Bounds on the lowest ²A₁ and ⁴B₂ levels of BeH₃⁴⁺ (T shape, R = 1.25 bohr)

Three electrons move in the continuum around fixed nuclei: H(1), H(2) and H(3) are each a distance R from Be, with H(1) and H(2) opposite and H(3) at right angles to them, where R = 1.25. In atomic units Ĥ = h₁ + h₂ + h₃ + 1/r₁₂ + 1/r₁₃ + 1/r₂₃, with h = −∇²/2 − 4/r_Be − 1/r_H(1) − 1/r_H(2) − 1/r_H(3). Energies omit the nuclear repulsion, 3·4/1.25 + 2·1/1.768 + 1/2.5 ≈ 11.131. The point group is C2v, with Be at (0, 0, −0.18), H(1) at (0, 1.25, −0.18), H(2) at (0, −1.25, −0.18) and H(3) at (0, 0, 1.07). In each of the sectors ²A₁ (totally symmetric) and ⁴B₂ (transforming like y), the levels are E₀ ≤ E₁ ≤ …, with each multiplet counted once. Enclose E₀.

Bounds are rounded outwards (lower ones and ρ down, upper ones up). Percentage gaps come from the printed numbers.

The simplest bound unites the centres. With the hydrogen-like g_A = −∇²/2 − 7/r_A, h = (4/7)g_Be + (1/7)g_H(1) + (1/7)g_H(2) + (1/7)g_H(3), so dropping the repulsion and filling each g's shells gives at least −55.125 for doublets (1s² 2s) and −36.75 for quartets (1s 2s 2p). The states of h below −1.16 are counted by the eigenvalues above 1 of its Birman–Schwinger kernel. Expanding that in 2024 Sturmians, with a bound on the rest, shows that eigenvalue number 31 is at most 0.953, so there are only 30: 13×a₁ + 7×b₂ + 7×b₁ + 3×a₂. Gaussian orbitals |i⟩ approximate those, and 3×b₂ + 6×a₁ + 3×b₁ + a₂ more allow for correlation. Bounds on their residuals prove h ≥ Σ eᵢ|i⟩⟨i| − 1.16(1 − P), where P projects on all 43. These are the main ones used below, with their radius about the centre of charge, their mean inverse distance from each kind of centre (which shows where they sit) and their e:

orbital | √⟨r²⟩ | ⟨1/r_Be⟩ | ⟨1/r_H(1)⟩ | ⟨1/r_H(3)⟩ | e
1a₁ | 0.465 | 4.00 | 0.80 | 0.81 | −10.408
2a₁ | 1.15 | 1.15 | 0.69 | 1.40 | −4.563
1b₂ | 1.18 | 1.09 | 1.02 | 0.68 | −4.559
3a₁ | 1.38 | 1.12 | 0.86 | 0.57 | −3.994
1b₁ | 1.2 | 1.14 | 0.68 | 0.71 | −3.988
4a₁ | 1.6 | 0.77 | 0.78 | 0.79 | −2.896
2b₂ | 1.8 | 0.66 | 0.62 | 0.68 | −2.547
5a₁ | 1.8 | 0.70 | 0.55 | 0.72 | −2.435
1a₂ | 1.9 | 0.64 | 0.62 | 0.52 | −2.433

Without repulsion a configuration has its bare energy, the sum of its e. Bazley's projection restores part of the repulsion: by Cauchy–Schwarz, 1/r₁₂ is at least the operator that is (Q r₁₂ Q)⁻¹ on a set Q of orbital pairs and 0 elsewhere. One use of it is to split Ĥ into pairs, as half the sum of hᵢ + hⱼ + 2/rᵢⱼ. Each term is then above −13.282 (³A₁) as a triplet and −16.696 (¹A₁) as a singlet. That gives (3/4)(−13.282 − 16.696) ≥ −22.484 for doublets, which have on average 3/2 pairs of each kind, and (3/2)(−13.282) ≥ −19.923 for quartets, whose three pairs are all triplets. With the three projected repulsions kept together, a state with an electron outside P is only known to lie above the other two electrons' bound plus that electron's −1.16. That is a ceiling on the bounds, at −18.666 − 1.16 = −19.826 for doublets and −14.091 − 1.16 = −15.251 for quartets. With all pairs in Q, the sectors with the lowest bounds are:

sector | lowest configuration | bare | configurations | E₀ ≥
²A₁ | (1a₁)² 2a₁ | −10.408 − 10.408 − 4.563 = −25.379 | 7184 | −21.488
²B₂ | (1a₁)² 1b₂ | −10.408 − 10.408 − 4.559 = −25.375 | 6620 | −21.425
²B₁ | (1a₁)² 1b₁ | −10.408 − 10.408 − 3.988 = −24.804 | 6620 | −20.849
²A₂ | (1a₁)² 1a₂ | −10.408 − 10.408 − 2.433 = −23.249 | 6064 | −19.981
⁴B₂ | 1a₁ 2a₁ 1b₂ | −10.408 − 4.563 − 4.559 = −19.530 | 3100 | −17.134
⁴A₁ | 1a₁ 2a₁ 3a₁ | −10.408 − 4.563 − 3.994 = −18.965 | 3193 | −16.691
⁴B₁ | 1a₁ 2a₁ 1b₁ | −10.408 − 4.563 − 3.988 = −18.959 | 3100 | −16.526
⁴A₂ | 1a₁ 1b₂ 1b₁ | −10.408 − 4.559 − 3.988 = −18.955 | 2948 | −16.453

The next bare energies in ²A₁ are (1a₁)² 3a₁ at −24.810, (1a₁)² 4a₁ at −23.712 and (1a₁)² 5a₁ at −23.251. The next bare energies in ⁴B₂ are 1a₁ 1b₂ 3a₁ at −18.961, 1a₁ 1b₂ 4a₁ at −17.863 and 1a₁ 2a₁ 2b₂ at −17.518. With Q limited to pairs of the lowest orbitals (34 s in all), the ceiling and the first two levels' bounds are:

orbitals | ²A₁ ceiling | E₀ ≥ | E₁ ≥ | ⁴B₂ ceiling | E₀ ≥ | E₁ ≥
2 | −20.116 | −22.951 | −21.886 | −16.128 | −18.963 | −18.733
3 | −20.113 | −22.948 | −21.882 | −15.563 | −18.129 | −17.299
4 | −20.076 | −21.852 | −21.813 | −15.557 | −17.303 | −17.025
6 | −20.071 | −21.844 | −21.347 | −15.327 | −17.299 | −16.802
9 | −20.068 | −21.832 | −21.338 | −15.320 | −17.283 | −16.792
13 | −20.056 | −21.794 | −21.320 | −15.301 | −17.235 | −16.756
30 | −20.033 | −21.758 | −21.267 | −15.291 | −17.214 | −16.719
36 | −20.024 | −21.741 | −21.249 | −15.286 | −17.200 | −16.705
43 | −19.826 | −21.488 | −21.005 | −15.251 | −17.134 | −16.639

For a normalized ψ of K symmetrized correlated Gaussians, λ = ⟨Ĥ⟩ is an upper bound and r = (Ĥ − λ)ψ is the residual. If λ < ρ ≤ E₁, then (Ĥ − E₀)(Ĥ − ρ) ≥ 0, which gives Temple's E₀ ≥ λ − ‖r‖²/(ρ − λ). Even with half its kinetic energy, h is certified to stay above −19.8. So with T the electrons' kinetic energy and any s > 0, Ĥ + c ≥ (T + s)/2 for c = 59.4 + s/2. Dividing the product by Ĥ + c discounts the residual's short wavelengths, and gives the weighted bound E₀ ≥ λ − μ(ρ + c)/(ρ − λ) for a certified μ ≥ 2⟨r|(T + s)⁻¹|r⟩. Both norms are rounded up far enough to cover the rounding of λ.

²A₁ has ρ = −21.005, s = 20 and c = 69.4:

K | λ | ‖r‖² | μ | Temple's bound | weighted bound | seconds
4 | −21.008 | 86.0 | 0.300 | −28687.7 | −4860.508 | 0.2
8 | −21.145 | 65.5 | 0.150 | −489.1 | −72.997 | 0.6
16 | −21.215 | 43.8 | 0.0646 | −229.8 | −36.103 | 1.5
32 | −21.246 | 25.1 | 0.0228 | −125.4 | −25.825 | 4.9
64 | −21.258 | 15.2 | 0.00588 | −81.4 | −22.383 | 18
128 | −21.260 | 8.35 | 0.00149 | −54.1 | −21.543 | 64
256 | −21.2614 | 3.76 | 0.000335 | −36.0 | −21.3247 | 260

In the last row ρ − λ = 0.2564, so the weighted bound subtracts 0.000335·48.395/0.2564 ≤ 0.0633.

⁴B₂ has ρ = −16.639, s = 20 and c = 69.4:

K | λ | ‖r‖² | μ | Temple's bound | weighted bound | seconds
4 | −16.820 | 56.1 | 0.232 | −326.8 | −84.448 | 0.2
8 | −16.969 | 41.2 | 0.127 | −141.9 | −37.274 | 0.6
16 | −17.060 | 28.1 | 0.0575 | −83.9 | −24.267 | 1.9
32 | −17.089 | 18.2 | 0.0208 | −57.6 | −19.528 | 4.8
64 | −17.100 | 10.6 | 0.00636 | −40.1 | −17.828 | 18
128 | −17.103 | 5.56 | 0.00172 | −29.1 | −17.299 | 66
256 | −17.1042 | 3.36 | 0.000380 | −24.33 | −17.1473 | 280

In the last row ρ − λ = 0.4652, so the weighted bound subtracts 0.000380·52.761/0.4652 ≤ 0.0431.

Here are the lower bounds together. In brackets is each one's gap to the best upper bound, relative to the ionization energy (the ion's ground energy, from a separate trial function, less this level's upper bound: −18.469 + 21.261 = 2.792 for ²A₁) and the mean electron repulsion (2.244 for ⁴B₂).

method | ²A₁ | ⁴B₂
united centres | −55.125 (1213%) | −36.75 (875%)
bare | −25.379 (147%) | −19.530 (108%)
pairs | −22.484 (44%) | −19.923 (126%)
Bazley, 43 orbitals | −21.488 (8.1%) | −17.134 (1.3%)
Temple | −36.0 (528%) | −24.33 (322%)
weighted | −21.3247 (2.3%) | −17.1473 (1.9%)
E₀ ∈ | [−21.3247, −21.2614] | [−17.134, −17.1042]

⁴B₂ − ²A₁ is in [4.1274, 4.2205], and the first row whose bound on ⁴B₂ proves that order is "bare". Adding at least 11.131 for the centres puts ²A₁ above −10.194, at least 3.903 above separated ground-state Be²⁺ + H + H⁺ + H⁺ (at most −(4 − 5/16)² − 1/2 ≤ −14.097, by a screened 1s² trial function). Adding at least 11.131 for the centres puts ⁴B₂ above −6.003, at least 2.997 above separated ground-state Be³⁺ + H + H + H⁺ (−8 − 1/2 − 1/2 = −9). With only ²B₂ ≥ −21.425 from Bazley's projection, this does not prove ²A₁ to be the lowest doublet. The lowest quartet is ⁴B₂, as the same methods give ⁴A₁ ≥ −16.691, ⁴B₁ ≥ −16.526 and ⁴A₂ ≥ −16.453. The last trial functions have these means, which are not bounds (Σ runs over the electrons or their pairs, and equivalent centres are averaged):

state | kinetic energy | r₁₂ | Σ1/rᵢⱼ | Σ1/r_Be | Σ1/r_H(1) | Σ1/r_H(3)
²A₁ | 15.512 | 1.21 | 3.776 | 8.281 | 2.252 | 2.920
⁴B₂ | 12.012 | 1.60 | 2.244 | 5.910 | 2.511 | 2.697